Slowest relaxation of a stirred mixture of 4 species

N particles react by
2A ⇌ 2B, k = 1 forward, 9 back
A + B ⇌ 2B, k = 1 forward, 3 back
A + C ⇌ B + C, k = 1 forward, 3 back
A + D ⇌ B + D, k = 1 forward, 3 back
A + D ⇌ 2C, k = 1 forward, 9 back
at rates k·nn′/N, or k·n(n − 1)/N for like reactants. Bound the master equation's least nonzero decay rate Δ, over all compositions, as N → ∞.

All bounds are rounded outwards (lower ones down, upper ones up). The percentage width comes from the printed bounds.

Write dp/dt = −Hp/N. Detailed balance holds at A:B:C:D = 3:1:1:3, so H is similar to a sum of positive terms hᵢⱼ, one for each pair of particles. It conserves n(C) + 2n(D). Two particles: H = [[2,0,−18], [0,1,−6], [−2,−1,24]] on AA,AB,BB; H = [[1,−3], [−1,3]] on AC,BC; H = [[2,−3,−18], [−1,3,0], [−1,0,18]] on AD,BD,CC; and H = 0 on any other pair. So a pair term has norm at most 25.758.

Upper bounds. The fractions obey a′ = −2a² − ab − ac − 2ad + 21b² + 3bc + 3bd + 9c², b′ = 2a² + ab + ac + ad − 21b² − 3bc − 3bd, c′ = 2ad − 18c², d′ = −ad + 9c². Near an equilibrium, linear observables are eigenfunctions up to an error of order 1/√N, so each nonzero eigenvalue x of the linearized dynamics is at least Δ. Among the species present, its matrix is minus the Jacobian. For absent species it is instead minus the rate matrix of one such particle in that background, which counts as lost when a reaction leaves two of them. A search for equilibria with low x gave these examples. By composition A:B:C:D,
0:0:0:1 has [[2,−3,0,0], [−1,3,0,0], [0,0,0,0], [0,0,0,0]], x²(x² − 5x + 3) = 0, so Δ ≤ (5 − √13)/2 ≤ 0.697225.
3:1:0:0 has [[13,−39,0,0], [−13,39,0,0], [0,0,0,0], [0,0,0,3]]/4, x²(4x − 3)(x − 13) = 0, so Δ ≤ 3/4.
36:12:2:1 has [[160,−477,−36,36], [−159,477,0,0], [−2,0,72,−72], [1,0,−36,36]]/51, x²(867x² − 12665x + 23055) = 0, so Δ ≤ 2.132.
3:1:1:3 has [[20,−51,−18,3], [−17,51,0,0], [−6,0,36,−6], [3,0,−18,3]]/8, x²(64x² − 880x + 2805) = 0, so Δ ≤ (55 − 2√55)/8 ≤ 5.021.
3:1:2:12 has [[13,−27,−12,1], [−9,27,0,0], [−8,0,24,−2], [4,0,−12,1]]/6, x²(6x² − 65x + 168) = 0, so Δ ≤ (65 − √193)/12 ≤ 4.259.

Lower bounds. H² sums products of pair terms that coincide (≥ 0), share one particle (T) or are disjoint (R ≥ 0). If T + tR ≥ κH for n particles and some fixed t, averaging over the n-subsets of N particles gives T + tR(n − 3)/(N − 3) ≥ κH(N − 2)/(n − 2). For large N the left side is at most H², so Δ ≥ κ/(n − 2). For n = 3, κ is the least generalized eigenvalue away from the zero mode. On the classes of connected states on which H acts:
AAA,AAB,ABB,BBB: H = [[6,0,−18,0], [0,4,−6,−54], [−6,−2,26,−18], [0,−2,−2,72]], T = [[24,0,−108,324], [0,82,42,−2592], [−36,14,200,−1206], [12,−96,−134,3474]], 5κ³ − 282κ² + 1977κ − 2528 = 0, κ = 1.660
AAC,ABC,BBC: H = [[4,−3,−18], [−2,5,−12], [−2,−2,30]], T = [[10,3,−108], [2,32,−210], [−12,−35,318]], 7κ² − 95κ + 157 = 0, κ = (95 − √4629)/14
AAD,ABD,ACC,BBD,BCC: H = [[6,−3,−18,−18,0], [−2,6,0,−12,−18], [−2,0,20,0,−6], [−2,−2,0,30,0], [0,−1,−2,0,24]], T = [[24,−3,−108,−144,162], [−2,40,54,−216,−180], [−12,9,98,36,−240], [−16,−36,36,318,18], [6,−10,−80,6,240]], 32κ⁴ − 857κ³ + 6673κ² − 12126κ + 1247 = 0, κ = 0.1093
ACD,BCD,CCC: H = [[3,−6,−54], [−2,6,0], [−1,0,54]], T = [[46,−27,−1998], [−9,24,54], [−37,3,1944]], 2κ² − 80κ + 287 = 0, κ = (40 − 3√114)/2
ADD,BDD,CCD: H = [[4,−6,−18], [−2,6,0], [−2,0,18]], T = [[14,−30,−36], [−10,24,18], [−4,6,18]], κ² − 5κ + 3 = 0, κ = (5 − √13)/2
So Δ ≥ 0.109.
For n = 4, t = 1, κ is the least generalized eigenvalue away from the zero mode. On the worst classes of connected states on which H acts:
AAAA,AAAB,AABB,ABBB,BBBB: H = [[12,0,−18,0,0], [0,9,−6,−54,0], [−12,−3,30,−18,−108], [0,−6,−4,75,−36], [0,0,−2,−3,144]], T + R = [[120,0,−288,324,1944], [0,282,60,−3024,2592], [−192,30,736,−1008,−15336], [48,−336,−224,4254,−6552], [24,24,−284,−546,17352]], κ = 4.629
AAAC,AABC,ABBC,BBBC: H = [[9,−3,−18,0], [−3,9,−12,−54], [−6,−4,33,−27], [0,−2,−3,81]], T + R = [[66,−6,−252,648], [−6,172,−150,−3132], [−84,−50,666,−2376], [24,−116,−264,4860]], 30κ³ − 2521κ² + 45566κ − 180520 = 0, κ = 5.558
AAAD,AABD,AACC,ABBD,ABCC,BBBD,BBCC: H = [[12,−3,−18,−18,0,0,0], [−3,11,0,−12,−18,−54,0], [−3,0,24,0,−6,0,−18], [−6,−4,0,34,0,−27,−18], [0,−2,−4,0,27,0,−18], [0,−2,0,−3,0,81,0], [0,0,−2,−1,−3,0,54]], T + R = [[120,−18,−288,−324,162,648,648], [−18,206,108,−180,−324,−3240,540], [−48,18,292,72,−246,0,−828], [−108,−60,144,730,108,−2394,−1224], [18,−36,−164,36,462,108,−1188], [24,−120,0,−266,36,4860,36], [12,10,−92,−68,−198,18,2016]], κ = 0.9375
AADD,ABDD,ACCD,BBDD,BCCD,CCCC: H = [[10,−6,−18,−18,0,0], [−4,11,0,−18,−18,0], [−4,0,22,0,−9,−108], [−2,−3,0,36,0,0], [0,−2,−3,0,27,0], [0,0,−1,0,0,108]], T + R = [[92,−60,−216,−252,270,1944], [−40,154,108,−564,−324,0], [−48,36,316,72,−402,−11880], [−28,−94,36,720,36,0], [20,−36,−134,24,414,216], [4,0,−110,0,6,9720]], κ = 1.438
ADDD,BDDD,CCDD: H = [[6,−9,−18], [−3,9,0], [−3,0,18]], T + R = [[42,−90,−72], [−30,72,36], [−12,18,36]], κ² − 10κ + 12 = 0, κ = 5 − √13
So Δ ≥ 0.468.

Lower bounds on Δ as n grows. Knabe's version uses only the n-particle gap ε and the pair term's norm, and the other columns are κ/(n − 2):
n | largest matrix | gap ε of H ≥ | Knabe (ε − 25.758)/(n − 2) | t = 0 | t = 1 | t = 100 | seconds
3 | 5 | 3.404 | none | 0.109 | 0.109 | 0.109 | 0.05
4 | 7 | 6.587 | none | 0.419 | 0.468 | 0.585 | 0.07
5 | 9 | 10.83 | none | 0.507 | 0.595 | 0.653 | 0.08
7 | 15 | 18 | none | 0.600 | 0.676 | 0.697224 | 0.1
10 | 26 | 21.43 | none | 0.655 | 0.697224 | 0.697224 | 0.2
15 | 51 | 25.56 | none | 0.6891 | 0.697224 | 0.697224 | 0.4
25 | 126 | 32.87 | 0.309 | 0.697224 | 0.697224 | 0.697224 | 1

So 0.697224 ≤ Δ ≤ 0.697225, a width of under 0.001% of the upper bound. A worst state (uncertified) at n = 25, t = 100 has mean composition 1:1:4:94%, against 0:0:0:100% for the best equilibrium above.